Josephson array at offset charge 1/2 on the kagome lattice: moment bootstrap

On the infinite kagome lattice (corner-sharing triangles), each site has a phase θ and an integer charge n = −i∂/∂θ. A site has 4 neighbours. With ν = n − 1/2 and θ_ij = θ_i − θ_j,
H = ½ Σ ν_i² − (1/8) Σ_⟨ij⟩ cos θ_ij.
Bound the ground-state energy per site, e.

Bounds and proved ranges are rounded outwards (lower ends down, upper ends up). Gaps come from the rounded bounds.

A first lower bound is an uncertainty relation. Let C + iS = (1/8) Σ_j exp i(θ − θ_j) around a site, so that C² + S² ≤ 1/4. For A = ν − i(3/4)S, A†A ≥ 0 reads ν² ≥ ¾C − (9/16)S². A site's energy is at least ½ν² − ½C ≥ (9/32)C² − (1/8)C − 9/128, so e ≥ −97/1152. Using instead ν² ≥ 1/4 and C ≤ 1/2 gives −1/8.

Trial states give the upper bounds 0.0457 from a mean-field product with ⟨n⟩ = 0.50 and |⟨exp iθ⟩| = 0.62; 0.0418 from a product of clusters of 3 sites.

The bootstrap works with the moments of a large periodic lattice's ground state, which stays a ground state when averaged over the space group, complex conjugation, the global phase and (θ, ν) → (−θ, −ν). Let 1 be a neighbour of site 0, with a prime for another such neighbour, and average over the choices. Products are Weyl-ordered. Then
e = ½⟨ν²⟩ − ¼⟨cos(θ₀ − θ₁)⟩.
Minimizing this under constraints that the ground state obeys gives a lower bound. For any operators O, the matrix ⟨O†O′⟩ is positive (positivity), and ⟨[H, O]⟩ = 0 (stationarity). As no O can lower the energy, the matrix G(O, O′) = ½⟨O†[H, O′] + O′†[H, O]⟩ is positive too (stability). For example,
⟨[H, ν₀ exp i(θ₀ − θ₁)]⟩ = −1/16 − (3/16)⟨cos(θ₁ − θ₁′)⟩ − ⟨ν₀ν₁ cos(θ₀ − θ₁)⟩ + ⟨ν₀² cos(θ₀ − θ₁)⟩ + (1/16)⟨cos(2θ₀ − 2θ₁)⟩ + (3/16)⟨cos(2θ₀ − θ₁ − θ₁′)⟩ = 0
G(ν, ν) = ¼⟨cos(θ₀ − θ₁)⟩
G(exp(iθ), exp(iθ)) = 1/2
G(ν exp(iθ), ν exp(iθ)) = 1/8 + (3/2)⟨ν²⟩ + ¼⟨cos(θ₀ − θ₁)⟩
G(exp(iθ), ν exp(iθ)) = 1/4 + ⟨ν²⟩

The first rung is positivity for the operators 1, ν₀, and ν_j and exp ±iθ_0j for the 4 neighbours j of site 0. Later rungs add stationarity and stability, which grow with the moments in use, and these groups of operators (not counting any that the first rung has):
phases (27 operators): exp iθ within three steps
far (28 operators): ν and exp iθ_ij on bonds with an end within one step
two-step (28 operators): exp iθ_ik for two-step paths ijk that contain site 0
doubles (44 operators): exp 2iθ_ij on bonds at site 0, and exp ±i(θ_ji + θ_jk) for paths ijk that contain site 0
kicks (26 operators): exp iθ_i times 1, ν_i, ν_j or exp iθ_ij on the same bonds
currents (16 operators): ν_i exp ±iθ_ij there
integers: ⟨O†N(N − 1)O′⟩ is positive for phase factors O, as N = n₀ or n₀ + n_j is a whole number
Each dual certificate is checked in interval arithmetic. Its residual is controlled by a priori bounds from ⟨ν²⟩ ≤ 0.76, which holds because e is at most the energy of n = 0.

Each row keeps the earlier constraints. Where there was a choice, the first column shows the gap that each candidate would leave, and the best was taken. Gaps to 0.0418 are relative to the best trial state's gain over the state n = 0, which is 1/8 − 0.0418 = 0.0832.
gap if added | added | moments | largest matrix | e ≥ | gap | seconds (other candidates excluded)
– | first rung | 11 | 14 | −0.0556 | 117% | 0.01
phases 117%, far 112%, two-step 106%, doubles 93%, kicks 87%, currents 87%, integers 81%, stationarity 117%, stability 117% | integers | 54 | 14 | −0.0260 | 81% | 0.03
phases 81%, far 75%, two-step 72%, doubles 60%, kicks 39%, currents 37%, stationarity 81%, stability 81% | currents | 61 | 30 | 0.0107 | 37% | 0.04
phases 31%, far 27%, two-step 23%, doubles 31%, kicks 31%, stationarity 37%, stability 35% | two-step | 209 | 58 | 0.0223 | 23% | 0.1
phases 23%, far 23%, doubles 22%, kicks 23%, stationarity 23%, stability 23% | doubles | 370 | 102 | 0.0231 | 22% | 0.4
phases 22%, far 21%, kicks 22%, stationarity 22%, stability 22% | far | 455 | 126 | 0.0240 | 21% | 0.5
phases 21%, kicks 21%, stationarity 21%, stability 21% | stationarity | 455 | 126 | 0.0246 | 21% | 0.6
phases 21%, kicks 21%, stability 20% | stability | 697 | 126 | 0.0248 | 20% | 2
phases 20%, kicks 20% | kicks | 697 | 126 | 0.0248 | 20% | 2
– | phases | 834 | 126 | 0.0253 | 20% | 3
The last rung has 79 stationarity equations. Its gap is 75% without integers, 22% without currents, 21% without doubles, 21% without two-step and still 20% without any one of kicks, phases, stationarity, stability or far.

Some optimal moments of the first and last rungs follow. They are uncertified, and quantities at an optimum use their unrounded values. Extremizing a moment on the last rung, with the energy held below the best trial state's, proves a range for it. A dash marks a first-rung moment that isn't in e.
moment | first rung | last rung | proved range
⟨ν²⟩ | 0.090 | 0.279 | 0.258 to 0.332
⟨cos(θ₀ − θ₁)⟩ | 0.40 | 0.46 | 0.34 to 0.50
⟨ν₀ν₁⟩ | – | −0.05 | −0.10 to 0.07
⟨cos(2θ₀ − 2θ₁)⟩ | – | 0.02 | −0.03 to 0.09
At the last optimum, G(exp(iθ), ν exp(iθ))² ≤ G(exp(iθ), exp(iθ)) G(ν exp(iθ), ν exp(iθ)) reads 0.529² ≤ 0.500 × 0.657. In all, 0.0253 ≤ e ≤ 0.0418.

With integers, currents, two-step, doubles and far added, at other Josephson couplings:
factor | e ≥ | trial state's e | ⟨ν²⟩
1/4 | 0.1027 | 0.1076 | 0.249 to 0.271
1/2 | 0.0784 | 0.0878 | 0.249 to 0.301
2 | −0.104 | −0.072 | 0.25 to 0.53
4 | −0.409 | −0.352 | 0.30 to 0.85